Finite-size gap criteria for a 6-state chain with a matrix-product ground state

On an infinite chain with the states |0⟩, |1⟩, |2⟩, |3⟩, |4⟩, |5⟩, Ω has amplitudes ⋯A(s₁)A(s₂)⋯, where
A(0) = [[0,0,0], [1,0,0], [0,−3,0]]
A(1) = [[0,0,2], [0,0,0], [0,0,0]]
A(2) = [[0,0,0], [1,0,0], [0,1,0]]
A(3) = [[0,2,0], [0,0,2], [0,0,0]]
A(4) = [[1,0,0], [0,−1,0], [0,0,−1]]
A(5) = [[0,0,0], [0,0,0], [1,0,0]]
In H = Σhᵢ, each h projects 2 adjacent sites on the kernel of their density matrix in Ω. Bound the bulk gap Δ.

All bounds are rounded outwards (lower ones down, upper ones up). The percentage width comes from the printed bounds, as does the percentage after “at least”, which is rounded down.

The entries of A(s₁)A(s₂) give the 2-site states that occur in Ω:
(1,1): 2|15⟩ + 2|30⟩ + 2|32⟩ + |44⟩
(1,2): −6|10⟩ + 2|12⟩ − 2|34⟩ + 2|43⟩
(1,3): −2|14⟩ + 4|33⟩ + 2|41⟩
(2,1): |04⟩ + |24⟩ + 2|35⟩ − |40⟩ − |42⟩
(2,2): 2|03⟩ + 2|23⟩ − 6|30⟩ + 2|32⟩ + |44⟩
(2,3): 2|01⟩ + 2|21⟩ − 2|34⟩ − 2|43⟩
(3,1): −3|00⟩ − 3|02⟩ + |20⟩ + |22⟩ − |45⟩ + |54⟩
(3,2): 3|04⟩ − |24⟩ + 3|40⟩ − |42⟩ + 2|53⟩
(3,3): −6|03⟩ + 2|23⟩ + |44⟩ + 2|51⟩
They span 9 of 36 dimensions. Products of length 2 span all 3×3 matrices and 3 sites have exactly 9 zero-energy states. So on any longer stretch those differ only by their end indices, and Ω is the infinite chain's only one. The range of h is the orthogonal complement, spanned by these vectors:
|05⟩; |11⟩; |13⟩; |25⟩; |31⟩; |50⟩; |52⟩; |55⟩
|00⟩ − |02⟩; |20⟩ − |22⟩; |20⟩ + |45⟩; |20⟩ − |54⟩; |00⟩ + |22⟩ − |45⟩ + |54⟩
|01⟩ − |21⟩; |01⟩ + |12⟩ + |34⟩; |01⟩ − |12⟩ + |43⟩; |10⟩ + |12⟩ − |34⟩ + |43⟩
|15⟩ + |23⟩ − |32⟩ − |51⟩; |15⟩ + |23⟩ − 2|44⟩; |03⟩ − |15⟩ + 2|23⟩ + |30⟩ + |51⟩; |03⟩ + |15⟩ − |32⟩ + 3|51⟩
|04⟩ − |35⟩ − |40⟩; |24⟩ − |35⟩ − |42⟩; |24⟩ + |40⟩ − |53⟩; |24⟩ + |42⟩ + |53⟩
|14⟩ + |41⟩; |14⟩ + |33⟩ − |41⟩

H² is H plus anticommutators, and only those of overlapping terms can be negative. Projectors obey {h₁,h₂} ≥ −c(h₁ + h₂), where c² is the largest eigenvalue x < 1 of h₁h₂. Its distinct blocks with such an x above 0:
On the 23 states connected to |000⟩ h₁ and h₂ have ranks 19 and 19; x = 0.2384
On the 34 states connected to |001⟩ h₁ and h₂ have ranks 23 and 23; x = 0.5542
On the 36 states connected to |003⟩ h₁ and h₂ have ranks 25 and 25; x = 0.5975
On the 30 states connected to |004⟩ h₁ and h₂ have ranks 22 and 22; x = 0.4967
On the 11 states connected to |005⟩ h₁ and h₂ have ranks 10 and 10; (484x − 1)(x − 1)⁹ = 0; x = 1/484
On the 13 states connected to |011⟩ h₁ and h₂ have ranks 10 and 10; (x − 1)⁷(20736x³ − 13248x² + 736x − 1) = 0; x = 0.5776
On the 21 states connected to |013⟩ h₁ and h₂ have ranks 15 and 15; x = 0.4684
On the 27 states connected to |014⟩ h₁ and h₂ have ranks 18 and 18; x = 0.6923
On the 5 states connected to |114⟩ h₁ and h₂ have ranks 4 and 4; (36x − 1)(x − 1)³ = 0; x = 1/36
So c ≤ 0.833: H² ≥ (1 − 2c)H has coefficient −0.666 and fails.

Finite-size criteria. Let εₘ be the least nonzero level of m consecutive terms. Here ε₃ ≥ 0.1868, so for weights wⱼ the translates of (Σwⱼhⱼ)² sum to at least ε₃(Σwⱼ)²H/3, by Cauchy–Schwarz. That sum counts the products of terms n apart with weight qₙ = Σwⱼwⱼ₊ₙ. Compared with q₁H², it lacks only products of commuting terms, which are ≥ 0, and h² = h bounds its excess.
Knabe's flat weights: w = (1, 1, 1), q = (3, 2, 1), so 2H² + H ≥ (3²/3)·0.1868H, which is empty unless ε₃ > 1/3.
Gosset and Mozgunov's j(m + 1 − j): w = (3, 4, 3), q = (34, 24, 9), so 24H² + 10H ≥ (10²/3)·0.1868H, which is empty unless ε₃ > 3/10.

The transfer map E(X) = ΣA(s)XA(s)ᵀ is [[1,4,4], [2,1,4], [1,10,1]] on X₁₁,X₂₂,X₃₃, [[−1,4], [−2,1]] on X₁₂,X₂₃ (likewise transposed) and −1 on X₁₃ (likewise transposed). From (x + 5)(x + 1)³(x − 9)(x² + 7)² = 0 its top eigenvalue is λ = 9, with left eigenvector L = diag(1, 3, 2) and right R = diag(6, 5, 7). The next in modulus is −5, so the correlation length is 1.70.

One site has density matrix [[108,0,−12,0,0,0], [0,28,0,0,0,0], [−12,0,28,0,0,0], [0,0,0,104,0,0], [0,0,0,0,35,0], [0,0,0,0,0,12]]/315. A single mode Σₓe^(ikx)(Oₓ − ⟨O⟩)Ω is orthogonal to Ω, so Δ is at most its energy f/S, where f and S are the Fourier sums over all x of ⟨O₀†HOₓ⟩ and of the connected Cₓ = ⟨O₀†Oₓ⟩. Cₓ and S come from unrounded values. The 9 best distinct bounds from the |s⟩⟨t|, with k the best multiple of π/2 or π/3 for each O:
O | ⟨O⟩ | C₀, C₁, C₂ | f | k | S | Δ ≤
|0⟩⟨0| | 12/35 | 276/1225, −292/3675, 0.0377 | 0.1746 − 0.01928 cos k | π | 11/20 | 0.353
|0⟩⟨2| | −4/105 | 0.0874, −52/3675, 0.00701 | 0.0696 + (68/18865) cos k | π | 37/252 | 0.450
|0⟩⟨4| | 0 | 1/9, 8/315, −16/2835 | 0.1046 + 0.03711 cos k | π/3 | 0.1461 | 0.843
|0⟩⟨5| | 0 | 4/105, 0, −16/2835 | 0.0271 + (2/945) cos k | π/2 | 28/555 | 0.538
|3⟩⟨0| | 0 | 12/35, −4/63, 4/567 | 0.307 − 0.0531 cos k | π | 17/35 | 0.742
|3⟩⟨1| | 0 | 4/45, 0, −32/3645 | 0.0856 + (4/1215) cos k | π/2 | 4/37 | 0.792
|3⟩⟨2| | 0 | 4/45, 4/189, −4/1701 | 0.0808 + 0.0158 cos k | 0 | 8/63 | 0.761
|3⟩⟨3| | 104/315 | 0.221, −0.0695, 0.0427 | 0.1884 − 0.03857 cos k | π | 0.5549 | 0.410
|3⟩⟨4| | 0 | 1/9, 64/2835, −0.00502 | 0.08863 + 0.01166 cos k | π/3 | 0.1422 | 0.665
Optimizing a plane wave of one tensor B that replaces the A's on 1, 2 sites (45, 270 parameters, 0.3 s) gives Δ ≤ 0.104, 0.0958 at k = π.

The lower bounds from each length follow, but no length makes a finite-size criterion positive. A semidefinite program also finds a γ for which H² − γH splits into positive m-term pieces and positive distant products, so Δ ≥ γ.
m | largest matrix | εₘ ≥ | unknowns in the program | γ | seconds
2 | 36 | 0.1679 | 56 | fails (≈ −0.33) | 0.1
3 | 184 | 0.1868 | 2525 | 0.0822 | 9.9

So 0.0822 ≤ Δ ≤ 0.0958, a width of 14% of the upper bound. The level ε₃ exceeds Δ by at least 94%.